Temple and Schur bounds for Fe₄ as a sulfide-bridged chain

Sites 1, 4 are Fe³⁺ (s = 5/2); sites 2, 3 are Fe²⁺ (s = 2). H = Σ J Sᵢ·Sⱼ over 3 bonds (model values, cm⁻¹):
J = 230 on 1–2
J = 220 on 3–4
J = 45 on 2–3
Bound E(S), the lowest energy of total spin S, and find the ground state's spin.

Bounds are rounded outwards (lower ones down, upper ones up), and the terms of Schur's sum are rounded up. Errors and differences come from the printed numbers.

With S(…) summing spins, H is H₀ = 230 S₁·S₂ + 220 S₃·S₄ plus V = 45 S₂·S₃. If S(1,2) and S(3,4) have spins a and b, H₀ has Kambe's levels ε = 115 a(a+1) + 110 b(b+1) − 3318.75. Also 45 S₂·S₃ ≥ −45×2×(2 + 1) = −270.

By Weyl, a sector's nth level is at least its nth ε − 270; ρ is this bound for n = 2. Its first Kambe state has ⟨H⟩ = η ≥ E, where each bond of V adds J × projection factors × the dot product of the groups it joins. V's squared elements w to other states follow from 6j symbols, and only nonzero ones are listed. Temple gives E ≥ η − Σw/(ρ − η) if η < ρ. The Schur complement gives E ≥ L if L < ρ and Σ w/(ε − 270 − L) ≤ η − L.

S = 0, 5 multiplets: (a, b) = (1/2, 1/2) at ε = −3150, (3/2, 3/2) at −2475, (5/2, 5/2) at −1350, (7/2, 7/2) at 225, …
  η = −3150 + 45×(−4/3)×(−4/3)×(−3/4) = −3210, and ρ = −2745.
  To (3/2, 3/2) at −2475: w = 45²×98/9 = 22050
  Temple: E ≥ −3210 − 22050/465 ≥ −3257.5.
  Schur: L = −3253.4 works, as 22050/508.4 ≤ 43.38 ≤ 43.4.

S = 1, 13 multiplets: (a, b) = (1/2, 1/2) at ε = −3150, (1/2, 3/2) at −2820, (3/2, 1/2) at −2805, (3/2, 3/2) at −2475, …
  η = −3150 + 45×(−4/3)×(−4/3)×(1/4) = −3130, and ρ = −3090.
  To (1/2, 3/2) at −2820: w = 45²×224/81 = 5600
  To (3/2, 1/2) at −2805: w = 45²×224/81 = 5600
  To (3/2, 3/2) at −2475: w = 45²×490/81 = 12250
  Temple: E ≥ −3130 − 23450/40 ≥ −3716.3, worse than Weyl's −3420.
  Schur: L = −3230.9 works, as 5600/140.9 + 5600/155.9 + 12250/485.9 ≤ 39.75 + 35.93 + 25.22 = 100.9 ≤ 100.9.

Diagonalization certifies −3239.329 ≤ E(0) ≤ −3239.328. Errors from that upper end, relative to η − E ≈ −3210 + 3239.328 = 29.328, with Schur and Ritz keeping the lowest Kambe states exactly:
  Weyl: ≥ −3420 (616%)
  Temple: ≥ −3257.5 (62%)
  1 state: ≥ −3253.4 (48%), ≤ −3210 (100%)
  2 states: ≥ −3239.378 (0.17%), ≤ −3238.97 (1.2%)
  3 states: ≥ −3239.329 (<0.01%), ≤ −3239.328 (<0.01%)
Second-order perturbation theory, −3210 − 22050/675 ≈ −3242.7, is too low by 11% of η − E.

For other spins Weyl gives E(2) ≥ −3090 from (1/2, 3/2), E(3) ≥ −2745 from (3/2, 3/2), E(4) ≥ −2195 from (3/2, 5/2), and no less for the rest. So S = 0 is lowest, by between −3230.9 + 3239.328 = 8.428 and −3130 + 3239.329 = 109.329 cm⁻¹.